Lower bounds from smaller clusters, for d p π⁻ μ⁻

Four point charges move in continuous three-dimensional space, with H = Σ pᵢ²/2mᵢ + Σᵢ<ⱼ qᵢqⱼ/rᵢⱼ and ħ = 1. Particles 1 to 4 are d, p, π⁻, μ⁻, with charges +1, +1, −1, −1 and masses 17.75, 8.88, 1.321, 1 in muon masses, so that energies are in muonic hartree. Only Coulomb forces act, and nothing decays. E is the bottom of the spectrum, at zero total momentum. Labels such as 13 name groups of particles. Bound E by splitting H.

Bounds are rounded outwards (lower ones down, upper ones up), with the hydrogen molecules' inverse masses rounded down. Gaps, and percentages of them, come from the printed numbers.

If H is split into pieces, E is at least the sum of their ground energies. An attraction −g/r with kinetic energy νk²/2, where the momentum k is conjugate to the separation, has the ground energy −g²/(2ν). An isolated pair has ν = 1/mᵢ + 1/mⱼ:
attracting pairs | g | ν | energy alone
13 | 1 | 1/17.75 + 1/1.321 | −0.6147
14 | 1 | 1/17.75 + 1 | −0.4733
23 | 1 | 1/8.88 + 1/1.321 | −0.5750
24 | 1 | 1/8.88 + 1 | −0.4494

Drop the repulsions (12, 34) and divide each particle's kinetic energy equally among its attractions. Rounded down, the pairs get ν₁₃ = 0.4066; ν₁₄ = 0.5281; ν₂₃ = 0.4348; ν₂₄ = 0.5563, so E ≥ −½[1/0.4066 + 1/0.5281 + 1/0.4348 + 1/0.5563] ≥ −4.2253. Better, particle 1 gives all to 13; 2 gives all to 23; 3 gives 0.54 to 13 and 0.46 to 23; 4 gives 0.5 to 14 and 0.5 to 24. Then ν₁₃ = 0.4651; ν₁₄ = ν₂₄ = 0.5; ν₂₃ = 0.4608, and E ≥ −½[1/0.4651 + 2 × 1/0.5 + 1/0.4608] ≥ −4.1602.

At zero total momentum p₁ can be eliminated, and any combination Σcₙpₙ with cⱼ − cᵢ = 1 (and c₁ = 0) is conjugate to the separation of i and j. A semidefinite program picks
k₁₃ = 0.28p₂ + p₃ + 0.15p₄, ν₁₃ = 0.545
k₁₄ = 0.2p₂ + 0.11p₃ + p₄, ν₁₄ = 0.647
k₂₃ = −0.33p₂ + 0.67p₃ − 0.13p₄, ν₂₃ = 0.564
k₂₄ = −0.24p₂ − 0.09p₃ + 0.76p₄, ν₂₄ = 0.663
To three decimals, Σνk² is 0.168p₂² + 0.811p₃² + 1.052p₄² + 0.113p₂·p₃ + 0.111p₂·p₄ + 0.117p₃·p₄, and twice the kinetic energy is 0.169p₂² + 0.813p₃² + 1.056p₄² + 0.113p₂·p₃ + 0.113p₂·p₄ + 0.113p₃·p₄. Unrounded, the latter minus the former is positive semidefinite. So E ≥ −½[1/0.545 + 1/0.647 + 1/0.564 + 1/0.663] ≥ −3.3310.

A triple can also keep part of a repulsion. Each takes a positive part of the kinetic form, which fixes its three ν (rounded here, with their shares of the isolated values; the rest of each is spent in triples that lack that pair). Its energy is at least inf (hφ)/φ for its Hamiltonian h and any φ > 0 (Barta). Here log φ is a polynomial of 255 terms in compactified distances, and Bernstein expansions verify the infimum. With optimized shares:
134: potential −0.43/r₁₃ − 0.47/r₁₄ + 0.49/r₃₄, with ν₁₃ = 0.2737 (34%), ν₁₄ = 0.3267 (31%), ν₃₄ = 0.2755 (16%). Its pair 14 alone would have −0.3381, and the triple is above −0.34207.
234: potential −0.43/r₂₃ − 0.48/r₂₄ + 0.51/r₃₄, with ν₂₃ = 0.2834 (33%), ν₂₄ = 0.3531 (32%), ν₃₄ = 0.1290 (7.3%). Its pair 24 alone would have −0.3263, and the triple is above −0.33012.
123: potential −0.57/r₁₃ − 0.57/r₂₃ + 0.59/r₁₂, with ν₁₃ = 0.4715 (58%), ν₂₃ = 0.4837 (56%), ν₁₂ = 0.0061 (3.6%). Its pair 13 alone would have −0.3445, and the triple is above −0.38862.
124: potential −0.53/r₁₄ − 0.52/r₂₄ + 0.41/r₁₂, with ν₁₄ = 0.6099 (58%), ν₂₄ = 0.6054 (54%), ν₁₂ = 0.0022 (1.3%). Its pair 14 alone would have −0.2303, and the triple is above −0.32516.
So E ≥ −0.34207 − 0.33012 − 0.38862 − 0.32516 ≥ −1.3860.

Alternatively, keep all six forces. At each distance R of its nuclei, a hydrogen molecule's electrons lie above the clamped curve W(R), which includes 1/R and is bounded below separately. Let −ε(s) be the resulting lower bound on the nuclear motion sk²/2 + W, so that ε(0) = 1.1746. Let 3 and 4 play the molecule's electrons, with an inverse mass of at least a = 0.757, and keep only the relative motion of 1 and 2, whose inverse masses, rounded down, add up to ν = 0.16893. Scaling gives s = ν/a ≥ 0.22, and E ≥ −ε/a = −1.0567/0.757 ≥ −1.3960. Better, give a share θ of the whole potential to this molecule, with a = 0.757, and the rest to a second, of opposite charges, in which 1 and 2 play the electrons, with inverse mass b = 0.05633. What is left lets the nuclei vibrate with s = (0.16893 − 2b)/a ≥ 0.074 and (1.757 − 2a)/b ≥ 4.3. So E ≥ −1.0998θ²/a − 1.0118(1 − θ)²/b, whose maximum, near θ = 0.925, is at least −1.3442. The value ε = 1.0118 isn't set by the well, but is all that is proved about W beyond R = 170.

From above, 200 correlated Gaussians give E ≤ −1.1394, in ball arithmetic. Relative to that energy:
pieces | E ≥ | gap | seconds
pairs, equal shares | −4.2253 | 271% | –
pairs, tuned shares | −4.1602 | 265% | –
pairs, mixed momenta | −3.3310 | 192% | 0.03
triples | −1.3860 | 22% | 95
one hydrogen molecule | −1.3960 | 23% | –
two hydrogen molecules | −1.3442 | 18% | –
Thus −1.3442 ≤ E ≤ −1.1394, from the row for two hydrogen molecules. Triples close 89% of the gap that pairs leave.

The rest is uncertified. The triples' own trial energies add up to −1.3742, so up to about 4.8% of their gap comes from bounding them, and the rest from the splitting. With the repulsions dropped, the best triples would give about −3.18. In the Gaussian state the repulsion is 0.599 (12) and 0.525 (34), or 51% of the pairs' gap of 2.1916. Each triple's mean in that state exceeds its bound. The last column is the loss, relative to |E|, of the best splitting without that triple and its copies.
triple | mean | excess, over all copies | loss without it
134 | −0.25600 | 0.08607 | 17%
234 | −0.23674 | 0.09338 | 16%
123 | −0.35828 | 0.03034 | 44%
124 | −0.28843 | 0.03673 | 27%

The relaxations' optimal ⟨1/r⟩, beside the Gaussian state's:
pairs | coupling | pairs' optimum | triples' optimum | Gaussians
12 | +1 | dropped | 0.54 | 0.599
13 | −1 | 1.83 | 0.99 | 0.982
14 | −1 | 1.55 | 0.83 | 0.768
23 | −1 | 1.77 | 0.93 | 0.887
24 | −1 | 1.51 | 0.82 | 0.765
34 | +1 | dropped | 0.28 | 0.525